Boundary terms in a cluster bound for the periodic Anderson model on the strained honeycomb lattice at n = 2

Spin-½ electrons move on an infinite two-dimensional lattice with sites A and B in each cell. Each site i also has a second orbital, labelled i′. Each cell's bonds, with the far end's cell offset in brackets, are of two types:
  α (zigzag chains): B–A(1,0), B–A(0,1), with t = 1
  β (between chains): A–B, with t = 2
Each site has three bonds.

  H = −Σ_bonds t T_ij + Σ_sites [U₂ d_i′ − v T_ii′],

with T_ij = Σ_σ (c†_iσ c_jσ + h.c.), n_i = n_i↑ + n_i↓ and d_i = n_i↑ n_i↓. Here U₂ = 4 and v = 1.5. There are n = 2 electrons per site, or 4 per cell, and e is the ground-state energy per site.

Take the cluster A00 B00 A01, with sites numbered 1 to 3 in that order. Sites are named by position, so B10 is site B of cell (1,0). Which equalities between the means of equivalent operators raise its lower bound on e most, once the weights of H's own terms are optimized?

Bounds are rounded outwards (lower ones down, upper ones up). Gaps and percentages come from the printed numbers.

Averaging a ground state over the lattice's symmetries keeps its energy and gives equivalent terms equal means. All sites are equivalent. So if a cluster operator h has the same total coefficient, for each type of term, as one cell of H − μ Σ (n_i + n_i′), then 2e − 4μ = ⟨h⟩, which is at least the lowest level λ of h over all sectors of particle number and Sᶻ. Each bound has its own best μ, and a cluster's means refer to a mixture of the lowest states of h with the right density. The cluster has the bonds α 23, β 12. Equal weights give
  h = −(T_11′ + T_22′ + T_33′) − 2(T_12 + T_23) + (8/3)(d_1′ + d_2′ + d_3′) − μ[(2/3)(n_1 + n_1′ + n_2 + n_2′ + n_3 + n_3′)],
and e ≥ −3.9662 at μ ≈ 1.09. The largest sector has 400 states. Some of the means that should agree are (uncertified)
  d_1′ 0.057, d_2′ 0.041, d_3′ 0.057;
  T_11′ 1.317, T_22′ 0.871, T_33′ 1.317;
  n_1 1.223, n_2 1.067, n_3 1.223;
  n_1′ 0.795, n_2′ 0.897, n_3′ 0.795.
The optimized weights, at μ = 0.72, round to
  h = −0.09 T_11′ − 2.82 T_22′ − 0.09 T_33′ − 2 T_23 − 2 T_12 + 0.3 d_1′ + 7.4 d_2′ + 0.3 d_3′ − 0.08 n_1 − 1.28 n_2 − 0.08 n_3 − 0.08 n_1′ − 1.28 n_2′ − 0.08 n_3′.
With 0, 1, 2, … electrons the lowest levels are about 0.00, −5.02, −9.72, −9.96, −10.13, −10.28, −10.337, −10.300, −10.07, −9.82, −8.83, −4.96, 2.24. The proved minimum gives e ≥ [−10.3368 + 0.72 × 4]/2 = −3.7284.

Upper bounds come from trial states. Uncorrelated sites, filled at random so as to minimize just the on-site terms, have energy about −2.4958. A Hartree–Fock state (local spins up to 0.29 per orbital, hardly any net spin) gives e ≤ −3.1558. Separate strips holding 13/15 of the bonds, in matrix-product states of bond dimension 120, give e ≤ −3.2438. A gap is the distance from a lower bound to −3.2438, relative to the energy −2.4958 + 3.2438 = 0.7480 gained over the uncorrelated sites.

If operators F and G are equivalent in the lattice, a multiple of F − G may be added to h, and the best one forces ⟨F⟩ = ⟨G⟩. We write S_i for the spin at i, X_ij = Σ_σ (c†_iσ c_jσ + h.c.) n_i,−σ and S_ij = ½ c†_i σ c_j + h.c. (σ being the Pauli matrices). For the five types of operator whose means disagree most, among simple ones on up to three orbitals, imposing just the most violated relation gives
  S_1′·S_12′ − S_2′·S_1′2, with mean 0.197: e ≥ −3.7181;
  S_3′·S_2′3 − S_2′·S_23′, with mean 0.197: e ≥ −3.7181;
  n_2′ T_23′ − n_3′ T_2′3, with mean 0.126: e ≥ −3.7226;
  n_2′ T_1′2 − n_1′ T_12′, with mean 0.126: e ≥ −3.7226;
  n_1 S_2·S_2′ − n_2 S_1·S_1′, with mean 0.124: e ≥ −3.7140.
Each step below makes such trials and keeps the best, reoptimizing all coefficients. An arrow is a translation, and ~ another symmetry.
step | F | G | their sites | ⟨F⟩, ⟨G⟩ before | both after | lower bound | its rise as a share of the starting gap
1 | n_1 S_2·S_2′ | n_2 S_1·S_1′ | A00 B00 ~ B00 A00 | −0.205, −0.329 | −0.226 | −3.7140 | 3.0%
2 | n_3 S_2·S_2′ | n_2 S_3·S_3′ | A01 B00 ~ B00 A01 | −0.206, −0.323 | −0.226 | −3.7025 | 2.4%
3 | X_2′3 | X_3′2 | B00 A01 ~ A01 B00 | 0.087, 0.031 | 0.062 | −3.6993 | 0.7%
4 | n_2′ T_23′ | n_3′ T_2′3 | B00 A01 ~ A01 B00 | 0.099, −0.039 | 0.057 | −3.6921 | 1.5%
5 | n_1 n_1′ n_2 | n_1 n_2 n_2′ | A00 B00 ~ A00 B00 | 0.849, 0.779 | 0.817 | −3.6869 | 1.1%
6 | X_2′1 | X_1′2 | B00 A00 ~ A00 B00 | 0.092, 0.029 | 0.069 | −3.6821 | 1.0%
7 | T_1′2 | T_12′ | A00 B00 ~ A00 B00 | −0.005, −0.125 | −0.051 | −3.6747 | 1.5%
8 | S_1′·S_12′ | S_2′·S_1′2 | A00 B00 ~ B00 A00 | 0.316, 0.245 | 0.235 | −3.6712 | 0.7%
9 | T_23′ | T_2′3 | B00 A01 ~ B00 A01 | −0.036, −0.079 | −0.047 | −3.6692 | 0.4%
10 | n_2 S_1·S_2′ | n_1 S_1′·S_2 | B00 A00 ~ A00 B00 | 0.056, 0.018 | 0.022 | −3.6671 | 0.4%
11 | n_2 S_2′·S_3 | n_3 S_2·S_3′ | B00 A01 ~ A01 B00 | 0.045, 0.013 | 0.021 | −3.6660 | 0.2%
12 | n_2 n_2′ n_3′ | n_2′ n_3 n_3′ | B00 A01 ~ B00 A01 | 0.595, 0.564 | 0.588 | −3.6650 | 0.2%
13 | X_21′ | X_12′ | B00 A00 ~ A00 B00 | 0.010, −0.016 | 0.006 | −3.6639 | 0.2%
14 | n_2 T_2′3 | n_3 T_23′ | B00 A01 ~ A01 B00 | −0.345, −0.367 | −0.352 | −3.6631 | 0.2%
15 | X_2′1′ | X_1′2′ | B00 A00 ~ A00 B00 | −0.162, −0.193 | −0.167 | −3.6625 | 0.1%

At step 2 the largest mismatch, 0.173 between S_3′·S_2′3 and S_2′·S_23′, would have gained 0.0063, against 0.0115 for the one kept.

Optimizing the weights of H's terms imposes 8 relations and gives −3.7284. Whole families (on any orbitals, primed or not), with P_ij = c†_i↑ c†_i↓ c_j↓ c_j↑ + h.c., Y_ij = Σ_σ (c†_iσ c_jσ + h.c.)(n_i,−σ − n_j,−σ)² and R_kij = c†_k↑ c†_k↓ (c_i↓ c_j↑ + c_j↓ c_i↑) + h.c., add to that:
family | more relations | lower bound | share of that gap closed
+ n_k S_i·S_j | 12 | −3.6926 | 7.4%
+ S_i·S_j | 4 | −3.6939 | 7.1%
+ d_k S_i·S_j | 12 | −3.6983 | 6.2%
+ X_ij | 12 | −3.6986 | 6.1%
+ S_k·S_ij | 12 | −3.7020 | 5.4%
+ n_k T_ij | 12 | −3.7040 | 5.0%
+ n_i d_j | 12 | −3.7057 | 4.7%
+ n_i n_j | 4 | −3.7095 | 3.9%
+ d_k T_ij | 12 | −3.7097 | 3.9%
+ n_k n_i n_j | 4 | −3.7100 | 3.8%
+ T_ij | 2 | −3.7139 | 3.0%
+ P_ij | 4 | −3.7166 | 2.4%
+ Y_ij | 4 | −3.7168 | 2.4%
+ R_kij | 12 | −3.7171 | 2.3%
+ d_i | 2 | −3.7188 | 2.0%
+ d_i d_j | 4 | −3.7206 | 1.6%
+ the families on up to two orbitals together | 48 | −3.6632 | 13%
+ the families on up to three orbitals together | 124 | −3.6558 | 15%
The first eight families' largest mismatches at the optimized weights are n_1 S_2·S_2′ −0.205 against n_2 S_1·S_1′ −0.329; S_2·S_2′ −0.173 against S_1·S_1′ −0.269; d_1 S_2·S_2′ −0.039 against d_2 S_1·S_1′ −0.094; X_2′3′ −0.077 against X_3′2′ −0.185; S_1′·S_12′ 0.337 against S_2′·S_1′2 0.140; n_2′ T_1′2 0.083 against n_1′ T_12′ −0.043; n_1 d_2 0.317 against n_2 d_1 0.271; n_1′ n_2 0.963 against n_1 n_2′ 0.929.
The last row took 39 s from a warm start, and the 15 chosen relations reach 91% of its gain over their starting point.

The gap 0.4120 of the best bound splits among the terms of H by the difference of their uncertified means:
term | coefficient per site | mean in the bound | in the best trial state | part of the gap
d_i′ | 4 | 0.0471 | 0.0614 | 0.057
T_ii′ | −1.5 | 1.1891 | 1.4147 | −0.338
T_ij on α bonds | −1 | 1.0302 | 0.3265 | 0.704
T_ij on β bonds | −1 | 1.0302 | 1.0409 | −0.011

Result: −3.6558 ≤ e ≤ −3.2438, a gap of 55%. The lower bound comes from adding the families on up to three orbitals together, by a separate certificate that is not shown. The best mean-field energy found, −3.1558, is too high by 0.0880 to 0.5000.